Local-energy lower bounds in the triplet M = 0⁺ sector of charges −1, −1, +5 with masses 1, 1, 8 in a plane

Particles 1, 2 and 3 have charges −1, −1, +5 and masses 1, 1, 8, and move in a continuous plane, with 1/r potentials. The first two are identical, with spin ½. With ħ = 1,
H = p₁²/2 + p₂²/2 + p₃²/16 − 5/r₁ − 5/r₂ + 1/r₁₂,
where r₁ and r₂ are measured from particle 3 and p₃ = −p₁ − p₂.
The triplet M = 0⁺ sector has angular momentum 0, even parity under reflection and antisymmetry in the positions of 1 and 2. Its continuum starts at E∞ = −400/9, the 1s energy of the pair (1, 3), whose reduced mass is 8/9. Bound the bottom E₁ of its spectrum from below without knowing any higher level, with gaps relative to the binding energy B = E∞ − E₁.

Bounds and the final range are rounded outwards (lower ends down, upper ends up). Gaps come from the printed numbers.

Barta's inequality. Exchange symmetry forces a node on r₁ = r₂. Take φ = N exp(−S) with N = (r₂² − r₁²), which needn't be normalizable. Writing ψ = φf gives ⟨H⟩ = ∫ |φ|² Σᵢ|∇ᵢf|²/(2mᵢ) + ⟨Hφ/φ⟩, so E₁ is at least the infimum of the local energy Hφ/φ = V + Σᵢ(ΔᵢS − |∇ᵢS|² + 2∇ᵢS·∇ᵢN/N)/(2mᵢ), as the kinetic energy annihilates N. The poles of the potential V cancel if S's slope in each distance is exactly that pair's reduced mass times its attraction, divided by ½ (in a plane) plus the order of N's zero where that pair meets, here (8/9) × 5/0.5 and −0.5 × 1/1.5. That gives S₀ = (80/9)r₁ + (80/9)r₂ − (1/3)r₁₂ and, with θᵢ the angle at particle i,
Hφ/φ = −89 + (80/27) cos θ₁ + (80/27) cos θ₂ − (800/81) cos θ₃ + (20 + (20/9) cos θ₃)/(r₁ + r₂),
whose last term is positive and vanishes far out. The rest is least on a straight line, since a stationary triangle would need all three cosines' coefficients to share a strict sign. With particle 1, 2 or 3 in the middle it is −8009/81, −8009/81 or −5929/81, so E₁ ≥ −8009/81. Dropping the repulsion and p₃² gives −500/9, which is better. From above, 142 Hylleraas terms give E₁ ≤ −47.9274, which sets the scale B ≈ 3.483.

Cubic corrections. Take S = S₀ + P/(ℓ² + r₁² + r₂²) with ℓ = 2, where the cubic P leaves those slopes unchanged wherever two particles meet. Hφ/φ is concave in P, so the best P solves a convex problem. Its terms were dropped one at a time, always the one least missed on a sample of triangles. The table admits them in the reverse order, and gives the best bound so far:
term added | E₁ ≥ | gap/B
(r₁³ + r₂³) | −72.9 | 7.2
[r₁r₂(r₁ + r₂ − r₁₂) + r₁₂(r₁² + r₂²)/2] | −64.4 | 4.7
(r₁ + r₂)(r₁r₂ − r₁₂²) | −61.1 | 3.8
(r₁² + r₂²) | −57.4 | 2.7
r₁₂² | −55.56 | 2.2
r₁₂³ | −55.51 | 2.2
With all the terms, ℓ = 0.06 gives −65.6, ℓ = 0.1 gives −64.6, ℓ = 0.3 gives −60.8 and ℓ = 0.7 gives −56.84.

Certificates. Clearing denominators turns Hφ/φ − E into a polynomial of degree 12, and its Bernstein coefficients are checked to be nonnegative on boxes of size and shape that cover all triangles, however large. With P's coefficients rounded, which can cost a little,
P = −6.6(r₁³ + r₂³) proves E₁ ≥ −72.9;
P = −7(r₁³ + r₂³) − 2.5[r₁r₂(r₁ + r₂ − r₁₂) + r₁₂(r₁² + r₂²)/2] proves E₁ ≥ −64.4;
P = −8.2(r₁² + r₂²) + 0.89r₁₂² − 6.4(r₁³ + r₂³) − 0.39(r₁ + r₂)(r₁r₂ − r₁₂²) − 2.5[r₁r₂(r₁ + r₂ − r₁₂) + r₁₂(r₁² + r₂²)/2] proves E₁ ≥ −55.74. On a few triangles, the local energy of S₀ compares as follows with that for the last P, whose three parts use the unrounded slopes:
r₁, r₂, r₁₂ | Hφ/φ for S₀ | S's three slopes | V | terms linear in S | quadratic term | Hφ/φ
0.7, 3.5, 2.8 | −93.6 | 8.12, −0.0569, −0.0731 | −8.2 | 5.1 | −37.7 | −40.8
0.7, 3.5, 4.2 | −69.0 | 8.88, −0.690, 0.350 | −8.3 | 5.0 | −48.4 | −51.7
1.4, 2.1, 2.8 | −76.3 | 4.66, 0.619, 0.825 | −5.6 | −5.0 | −16.1 | −26.7
2.1, 2.8, 3.5 | −80.8 | 4.33, 1.29, 0.836 | −3.9 | −3.4 | −15.2 | −22.5
2.8, 3.5, 0.7 | −95.3 | 4.28, 2.54, −0.164 | −1.8 | −1.4 | −15.6 | −18.8
4.2, 5.6, 7 | −82.8 | 5.08, 1.94, 0.865 | −1.9 | −1.5 | −21.4 | −24.8

What holds the cubic bound down at ℓ = 2. The dual optimum (uncertified) is a distribution over the triangles where Hφ/φ is least, here with r₁ ≤ r₂. Each row merges nearby triangles and shows the heaviest:
weight | r₁, r₂, r₁₂
48% | infinitely large, as ≈ 0 : 1.00 : 1.00 (flat)
40% | 4.9, 18.2, 23.1
12% | ≈ 0, 0.750, 0.750 (flat)
< 1% | all others

Higher degrees. Take S = S₀ + P/(ℓ² + r₁² + r₂²)ⁿ, with P of degree 2n + 1 and ℓ from a coarse scan:
n | coefficients | ℓ | E₁ ≥ | gap/B | seconds
1 | 6 | 2 | −55.51 | 2.2 | 0.4
2 | 23 | 1 | −48.644 | 0.21 | 3
3 | 55 | 1 | −48.064 | 0.039 | 10
4 | 106 | 0.7 | −47.9562 | 0.0083 | 80
So −47.9562 ≤ E₁ ≤ −47.9274. The binding energy lies between 3.4829 and 3.5118.